A lower bound on the ⁴P energy of Cl¹²⁺ from three moments of the distance between electrons

In Cl¹²⁺, N = 5 electrons move around a fixed nucleus of charge Z = 17. In atomic units their nonrelativistic Hamiltonian is H = Σ h_i + Σ 1/r_ij, with h = −½∇² − Z/r and the second sum over the 10 pairs. We bound E, the lowest energy with total spin S = 3/2, orbital angular momentum L = 1 and even parity, in the continuum and not just in a basis set. H conserves those and the z components of S and L, so we fix them all. States and levels of H always mean those of this sector. Working is shown rounded, but the final bounds have been verified in interval arithmetic from the exact integrals. Bounds on E are rounded outwards, and the windows between them come from the printed numbers. Some other working uses unrounded values, so its last digits may not match, and a number printed as zero may only be small.

Shells and pairs
The levels of h are −Z²/2n², which is −144.5 for the K shell (1s) and −36.125 for the L shell (2s and 2p). Call everything orthogonal to them external, or X. There h ≥ −Z²/18 = −16.06. The lowest occupation of the shells is K²L³, with a one-electron energy of −(11/8)Z² = −397.375. Its only ⁴P term comes from the configuration 1s² 2s 2p².

The mean of any function of r₁₂ in a pair state is a combination of the direct and exchange radial integrals F^k and G^k of its k-th Legendre component. For Z = 1 these are:
integral | r₁₂ | 1/r₁₂ | 1/r₁₂²
F⁰(1s,1s) | 35/16 | 5/8 | 2/3
F⁰(1s,2s) | 1007/162 | 17/81 | 0.09007
G⁰(1s,2s) | −896/19683 | 16/729 | 512/10935
F⁰(1s,2p) | 2549/486 | 59/243 | 0.08833
G¹(1s,2p) | −896/2187 | 112/2187 | 256/3645
F⁰(2s,2s) | 2167/256 | 77/512 | 4/105
F⁰(2s,2p) | 2001/256 | 83/512 | 17/420
G¹(2s,2p) | −837/256 | 45/512 | 3/56
F⁰(2p,2p) | 1815/256 | 93/512 | 11/210
F²(2p,2p) | −165/256 | 45/512 | 2/21

They scale as 1/Z, Z and Z². Here are the pair states at Z = 17, with the mean number of pairs that the ⁴P term has in each.
pair | number | integrals | ⟨r₁₂⟩ | ⟨1/r₁₂⟩ | ⟨1/r₁₂²⟩
1s² ¹S | 1 | F⁰ | 0.1287 | 10.62 | 192.7
1s2s ¹S | 1/2 | F⁰ + G⁰ | 0.3630 | 3.941 | 39.56
1s2s ³S | 3/2 | F⁰ − G⁰ | 0.3683 | 3.195 | 12.50
1s2p ¹P° | 1 | F⁰ + (1/3)G¹ | 0.3005 | 4.418 | 32.29
1s2p ³P° | 3 | F⁰ − (1/3)G¹ | 0.3166 | 3.837 | 18.76
2s² ¹S | 0 | F⁰ | 0.4979 | 2.557 | 11.01
2s2p ¹P° | 0 | F⁰ + (1/3)G¹ | 0.3957 | 3.254 | 16.86
2s2p ³P° | 2 | F⁰ − (1/3)G¹ | 0.5239 | 2.258 | 6.537
2p² ¹S | 0 | F⁰ + (2/5)F² | 0.4019 | 3.686 | 26.15
2p² ³P | 1 | F⁰ − (1/5)F² | 0.4246 | 2.789 | 9.633
2p² ¹D | 0 | F⁰ + (1/25)F² | 0.4155 | 3.148 | 16.24
The pairs 2s² ¹S and 2p² ¹S have the same symmetry. The element between them, −G¹(2s,2p)/√3, is 0.1110 for r₁₂ and −0.8626 for 1/r₁₂.

The upper bound
Summed over the pairs, the repulsion is 10.62 + (1/2)·3.941 + (3/2)·3.195 + 4.418 + 3·3.837 + 2·2.258 + 2.789 = 40.62, so the hydrogenic state has the energy −356.75. With Z − q in place of Z in its orbitals, it has −(11/8)(Z² − q²) + 2.390(Z − q). That is least at q = 0.869, and gives E ≤ −357.79. Hydrogenic orbitals with the separate charges 16.7 for 1s, 15.7 for 2s and 14.7 for 2p, made orthogonal in order of n, give E ≤ −358.58.

A first lower bound
Bazley's inequality says that 1/r₁₂ ≥ Π(Π r₁₂ Π)⁻¹Π for any projector Π on pair states. For each pair we may choose Π according to where the other electrons are, since that commutes with everything that acts on the pair. Take Π to project on the KK, KL or LL pair states, whichever makes the number of K electrons 2. The resulting Hamiltonian conserves the occupation of the shells. With two K electrons, each pair within the K and L shells keeps a repulsion of 1/⟨r₁₂⟩. The exception is 2s² ¹S with 2p² ¹S, whose 2 × 2 matrix has to be inverted. That gives them 2.140 and 2.652, with −0.5913 between them. All other pairs keep nothing.

In K²L³ the repulsion kept is 7.771 + (1/2)·2.755 + (3/2)·2.715 + 3.328 + 3·3.159 + 2·1.909 + 2.355 = 32.20, which gives an energy of −365.18. In K²L²X, the K and L electrons must have spin 1. Of such terms, 1s² 2s 2p ³P° keeps the least repulsion, 7.771 + (1/2)·2.755 + (3/2)·2.715 + (1/2)·3.328 + (3/2)·3.159 + 1.909 = 21.53. In the same way, each other occupation that occurs in the sector has a floor under its energy.
occupation | one-electron energy ≥ | lowest term | repulsion kept | floor
K²L²X | −377.31 | 1s² 2s 2p ³P° | 21.53 | −355.77
K²LX² | −357.24 | 1s² 2s ²S | 13.22 | −344.01
KL⁴ | −289.00 | – | 0 | −289.00
KL³X | −268.93 | – | 0 | −268.93
KL²X² | −248.86 | – | 0 | −248.86
L⁵ | −180.62 | – | 0 | −180.62
L⁴X | −160.56 | – | 0 | −160.56
L³X² | −140.49 | – | 0 | −140.49
Of the remaining occupations that symmetry doesn't rule out, K²X³ has the lowest floor, −329.40.
Every floor is higher, so E ≥ −365.18.

Spending the spare energy
The other occupations have energy to spare, and we can trade it for more repulsion in the lowest one. Write V = 1/r₁₂, W = Π(Π r₁₂ Π)⁻¹Π and Q = 1 − Π. Bazley's inequality loses Δ = ΠVΠ − W. For any operator Y, expanding (1 − r₁₂Y)†V(1 − r₁₂Y) ≥ 0 gives V ≥ Y + Y† − Y†r₁₂Y. With Y = (1 − τ)W + τVΠ, that is V ≥ ΠVΠ − (1 − τ)²Δ + τ(QVΠ + ΠVQ). The last term takes the pair out of Π, and we remove it by completing a square with any κ > 0:
V ≥ ΠVΠ − (1 − τ)²Δ − τ²σ²/κ − κQ, where σ² = ΠV²Π − (ΠVΠ)².
The best τ is Δκ/(Δκ + σ²), which recovers τΔ. In return, a pair that is outside Π now attracts with strength κ. We use this only where the other electrons' shells are those of K²L³ less a pair in Π, with its own κ and τ for KK, KL and LL pairs, and keep Bazley's inequality elsewhere.

For example, 1s2p ³P° has Δ = 3.837 − 1/0.3166 = 0.678 and σ² = 18.76 − 3.837² = 4.04. For small κ a class of pairs recovers about κΔ²/σ². Summed over the pairs:
pairs | Δ | σ² | Δ²/σ²
KK | 2.85 | 79.8 | 0.10
KL | 4.44 | 40.3 | 0.49
LL | 1.13 | 4.73 | 0.27

Each other occupation pays for every pair whose removal leaves the same shells as removing a pair from K²L³. Its spare energy, the height of its floor above −365.18, has to cover both that payment and the gain in the bound.
occupation | spare energy | payment
K²L²X | 9.40 | 2κ_KL + 2κ_LL
K²LX² | 21.16 | κ_LL
KL⁴ | 76.18 | 4κ_KK + 6κ_KL
KL³X | 96.25 | κ_KK + 3κ_KL
KL²X² | 116.3 | κ_KL
L⁵ | 184.6 | 10κ_KK
L⁴X | 204.6 | 4κ_KK
L³X² | 224.7 | κ_KK

The occupation with the least to spare for each payment is K²L²X. A unit of its spare energy buys at first 0.49/2 = 0.24 from KL pairs or 0.27/2 = 0.14 from LL pairs. It pays nothing for KK pairs, so only the other occupations limit κ_KK. We optimize the prices in several forms, to two digits, and note which occupation has the least left over.
form | κ_KK | κ_KL | κ_LL | least left over | gain
all equal | 2 | 2 | 2 | K²L²X | 1.36
only KK pairs | 18 | 0 | 0 | KL⁴ | 1.12
only KK and KL pairs | 13 | 3.6 | 0 | K²L²X | 2.16
only KK and LL pairs | 18 | 0 | 3.8 | K²L²X | 1.66
all free | 14 | 3 | 0.59 | KL⁴ | 2.18

The proof
KK pairs: σ²/κ is 79.8/14 = 5.70, so take τ = 0.33 ≈ 2.85/(2.85 + 5.70). The loss is 0.67²·2.85 + 0.33²·5.70 = 1.90.
KL pairs: σ²/κ is 40.3/3 = 13.4, so take τ = 0.25 ≈ 4.44/(4.44 + 13.4). The loss is 0.75²·4.44 + 0.25²·13.4 = 3.34.
LL pairs: σ²/κ is 4.73/0.59 = 8.02, so take τ = 0.12 ≈ 1.13/(1.13 + 8.02). The loss is 0.88²·1.13 + 0.12²·8.02 = 0.992.
So K²L³ keeps a repulsion of 40.62 − 6.23 = 34.39, for an energy of −362.98. After paying, the lowest other floors are −289.00 − 4·14 − 6·3 = −363.00 for KL⁴, −355.77 − 2·3 − 2·0.59 = −362.95 for K²L²X and −344.01 − 0.59 = −344.60 for K²LX².

Result
−363.00 ≤ E ≤ −358.58. The window of 4.42 is 11% of the hydrogenic state's repulsion, where Bazley's inequality alone left 6.60.